Chiral Rabi model with a cross-Kerr term: fourth level of a sector

A doublet (σz = ±1, σ₊ = σ₋† = |↑⟩⟨↓|) couples to untruncated oscillators a and b. In units of a's quantum,
H = a†a + 0.5b†b + σz + 0.25a†a b†b + 0.6(aσ₊ + a†σ₋) + 0.6(b†σ₊ + bσ₋).
Enclose the fourth-lowest eigenvalue E among the states that H connects to |0,0,↓⟩ (no quanta in a, none in b).

Bounds are rounded outwards (lower ones down, upper ones up). Gaps and percentage errors come from the printed numbers.

aσ₊ annihilates |0,0,↓⟩, and b†σ₊ and a†σ₋ alternately generate |0,0,↓⟩, |0,1,↑⟩, |1,1,↓⟩, |1,2,↑⟩, |2,2,↓⟩, …. In this chain d(n) = ⟨n|H|n⟩ and β(n) = ⟨n−1|H|n⟩², counting sites from 0.
|j,j,↓⟩: d(2j) = j + 0.5j − 1 + 0.25j² = 0.25j² + 1.5j − 1, β(2j) = 0.36j.
|j,j+1,↑⟩: d(2j+1) = j + 0.5(j+1) + 1 + 0.25j(j+1) = 0.25j² + 1.75j + 1.5, β(2j+1) = 0.36(j+1).
Thus d = −1, 1.5, 0.75, 3.5, 3, 6, 5.75, 9, … and β = 0, 0.36, 0.36, 0.72, 0.72, 1.08, 1.08, 1.44, ….

For any weight q > 0, a link can lower the energy by at most qψ(n)² + (β/q)ψ(n−1)², by a completed square. So H ≥ diag R, with R(n) = d(n) − q(n) − β(n+1)/q(n+1) and q(0) = 0. For the tail, q(2j) = j and q(2j+1) = j+1 give
R(2j) = 0.25j² + 1.5j − 1 − j − 0.36 = 0.25j² + 0.5j − 1.36,
R(2j+1) = 0.25j² + 1.75j + 1.5 − (j+1) − 0.36 = 0.25j² + 0.75j + 0.14.
Beyond site 7, R(n) ≥ R(8) = 4.64 ≥ x = 2.299, so there the pivots of H − x, eliminated inwards by p(n) = d(n) − x − β(n+1)/p(n+1), are at least q(n). From q(8) = 4, rounding down:
p(7): 6.701 − 1.44/4 → 6.341
p(6): 3.451 − 1.44/6.341 → 3.223
p(5): 3.701 − 1.08/3.223 → 3.365
p(4): 0.701 − 1.08/3.365 → 0.38
p(3): 1.201 − 0.72/0.38 → −0.694
p(2): −1.549 + 0.72/0.694 → −0.512
p(1): −0.799 + 0.36/0.512 → −0.096
p(0): −3.299 + 0.36/0.096 → 0.451
With three negative pivots, Sylvester's law of inertia allows at most three levels below x, so E ≥ 2.299.

Cutting the chain after site 7 can only raise each level (Ritz). At x = 2.301, rounding up:
p(7): 6.699 → 6.699
p(6): 3.449 − 1.44/6.699 → 3.235
p(5): 3.699 − 1.08/3.235 → 3.366
p(4): 0.699 − 1.08/3.366 → 0.379
p(3): 1.199 − 0.72/0.379 → −0.7
p(2): −1.551 + 0.72/0.7 → −0.522
p(1): −0.801 + 0.36/0.522 → −0.111
p(0): −3.301 + 0.36/0.111 → −0.057
Four are negative, so E < 2.301.

Likewise, with more digits and enough sites to converge, for levels 1 to 5:
level | uncoupled | lower | upper
1 | −1 | −1.1476 | −1.1475
2 | 0.75 | 0.2682 | 0.2683
3 | 1.5 | 1.8188 | 1.8189
4 | 3 | 2.3000 | 2.3001
5 | 3.5 | 4.0792 | 4.0793
Levels 3 and 4 stay at least 0.481 apart.

Levels 3 to 5 have the mean spacing D ≈ 1.13. Each row is a separate certificate, whose pivots keep more digits than the worked ones.
last site kept | lower (pivots) | upper (chain cut there) | gap/D | time
3 | 0.64 (tail) | 3.76 | 2.8 | 3 ms
4 | 2.27 | 2.53 | 0.23 | 3 ms
5 | 2.298 | 2.320 | 0.019 | 3 ms
6 | 2.2991 | 2.3014 | 0.0020 | 5 ms
8 | 2.3000561 | 2.3000589 | 2.5e-6 | 5 ms
9 | 2.300057485 | 2.300057534 | 4.3e-8 | 4 ms
(tail): set by the least R further out.

The uncertified eigenvector's largest weights are 64.7% on |2,2,↓⟩, 12.9% on |1,2,↑⟩ and 8.8% on |1,1,↓⟩, with ⟨a†a⟩ ≈ 1.65, ⟨b†b⟩ ≈ 1.91 and ⟨σz⟩ ≈ −0.486. Second-order perturbation theory about site 4 gives 3 − 0.72/0.5 − 1.08/3 ≈ 1.200, which is too low by 97% of D.